The spinless Salpeter equation for a particle of mass 1 in a sum of two powers

In the continuum in three dimensions (ħ = c = 1), H = √(p² + 1) + V(r), with V = r − 4/√r. Bound the lowest level E for ℓ = 0, 1 and 2. Gaps are relative to the kinetic energy, without the rest mass.

Bounds are rounded outwards (lower ones down, upper ones up). Gaps and other percentages come from the printed numbers.

Two local substitutes for the root give lower bounds. One is Herbst's inequality, which in the sector ℓ is |p| ≥ C/r with C = 2Γ(ℓ/2 + 1)²/Γ(ℓ/2 + ½)². It's applied after √(p² + 1) ≥ s|p| + √(1 − s²) for any s in [0, 1]. The other uses that the square root is operator monotone: for any φ(r), 1 + p² ≥ M = 1 + φ′ + (2ℓ + 2)φ/r − φ², so H ≥ V + √M if M ≥ 0. From above, the root lies below each tangent (1 + p² + μ²)/(2μ), which gives a Schrödinger operator, and Ritz's method can take it exactly in momentum space. All bounds are proved in interval arithmetic. Brackets show the gap to the best bound on the other side.

For ℓ = 0, where the kinetic energy is about 4.19 (uncertified):
- With C = 2/π and s = 0.99, V + 0.99C/r ≥ −6.249, with its minimum at r ≈ 0.096, and the mass adds about 0.141, so E ≥ −6.11 (55%).
- φ = 1.6/(0.2 + r) gives M = 1 + 3.2/(r(0.2 + r)) − 4.16/(0.2 + r)² and E ≥ −4.90 (26%), tightest at r ≈ 0.17.
- φ = 1.8/(0.2 + r) − 67r e^(−20r) gives M = 1 + 3.6/(r(0.2 + r)) − 5.04/(0.2 + r)² − 201e^(−20r) + 1340r e^(−20r) + 241.2r e^(−20r)/(0.2 + r) − 4489r²e^(−40r) and E ≥ −4.63 (20%), tightest at r ≈ 0.055 and 0.28.
- The best φ solves a Klein–Gordon problem: a validated node count shows 1 + p² ≥ max(−4.36 − V, 0)², so E ≥ −4.36 (13%).
- The nonrelativistic tangent μ = 1 adds 1 to the level of p²/2 + V, at most −2.669, so E ≤ −1.66 (64%).
- The tangent μ = 4.6 adds about 2.409 to the level of p²/9.2 + V, at most −5.501, so E ≤ −3.09 (30%).
- The radial function e^(−5.8r) has ⟨V⟩ ≈ −8.797 and ⟨p²⟩ = 33.64, so Jensen's inequality would put its kinetic term below 5.886. Its momentum density, ∝ p²/(p² + 33.64)⁴, gives about 5.061, so E ≤ −3.73 (15%).
- Polynomials of 4, 6 and 8 terms times e^(−8r) give E ≤ −3.8000, −3.8111 and −3.8128 (1.9 s).
So −4.36 ≤ E ≤ −3.8128, a gap of 13%. The last Ritz step gained 0.31% of that.

For ℓ = 1, where the kinetic energy is about 2.69 (uncertified):
- With C = π/2 and s = 0.97, V + 0.97C/r ≥ −2.128, with its minimum at r ≈ 0.44, and the mass adds about 0.243, so E ≥ −1.89 (30%).
- φ = 8.3/(2 + r) gives M = 1 + 33.2/(r(2 + r)) − 77.19/(2 + r)² and E ≥ −1.27 (7.0%), tightest at r ≈ 0.59.
- φ = 8.54/(2 + r) − 4.8r e^(−5r) gives M = 1 + 34.16/(r(2 + r)) − 81.4716/(2 + r)² − 24e^(−5r) + 24r e^(−5r) + 81.984r e^(−5r)/(2 + r) − 23.04r²e^(−10r) and E ≥ −1.21 (4.7%), tightest at r ≈ 0.50.
- The best φ gives E ≥ −1.167 (3.1%).
- The nonrelativistic tangent μ = 1 adds 1 to the level of p²/2 + V, at most −0.7382, so E ≤ 0.262 (53%).
- The tangent μ = 3.6 adds about 1.9389 to the level of p²/7.2 + V, at most −2.7565, so E ≤ −0.817 (13%).
- The radial function r e^(−3.9r) has ⟨V⟩ ≈ −4.7732 and ⟨p²⟩ = 15.21, so Jensen's inequality would put its kinetic term below 4.0262. Its momentum density, ∝ p⁴/(p² + 15.21)⁶, gives about 3.6966, so E ≤ −1.076 (3.4%).
- Polynomials of 4, 6 and 8 terms times r e^(−6r) give E ≤ −1.07819, −1.08251 and −1.08277 (2.0 s).
So −1.167 ≤ E ≤ −1.08277, a gap of 3.1%. The last Ritz step gained 0.31% of that.

For ℓ = 2, where the kinetic energy is about 2.44 (uncertified):
- With C = 8/π and s = 0.96, V + 0.96C/r ≥ −0.617, with its minimum at r ≈ 0.81, and the mass adds about 0.280, so E ≥ −0.34 (22%).
- φ = 3.7e^(−0.2r) gives M = 1 + 22.2e^(−0.2r)/r − 0.74e^(−0.2r) − 13.69e^(−0.4r) and E ≥ 0.06 (5.6%), tightest at r ≈ 0.95.
- φ = 7.5e^(−0.2r) − 9.5/(2 + r) gives M = 1 + 45e^(−0.2r)/r − 1.5e^(−0.2r) − 57/(r(2 + r)) − 56.25e^(−0.4r) + 142.5e^(−0.2r)/(2 + r) − 80.75/(2 + r)² and E ≥ 0.126 (2.9%), tightest at r ≈ 0.79.
- The best φ gives E ≥ 0.163 (1.4%).
- The nonrelativistic tangent μ = 1 adds 1 to the level of p²/2 + V, at most 0.4603, so E ≤ 1.461 (53%).
- The tangent μ = 3.4 adds about 1.8471 to the level of p²/6.8 + V, at most −1.4866, so E ≤ 0.361 (8.1%).
- The radial function r² e^(−3.5r) has ⟨V⟩ = 1 − 231√7 √π/256 ≈ −3.2315 and ⟨p²⟩ = 12.25, so Jensen's inequality would put its kinetic term below 3.6401. Its momentum density, ∝ p⁶/(p² + 12.25)⁸, gives about 3.4292, so E ≤ 0.198 (1.4%).
- Polynomials of 4, 6 and 8 terms times r² e^(−4r) give E ≤ 0.19764, 0.19758 and 0.19758 (2.1 s).
So 0.163 ≤ E ≤ 0.19758, a gap of 1.4%. The last Ritz step gained under 0.1% of that.

The step from ℓ = 0 to ℓ = 1 is therefore between 2.64 and 3.28.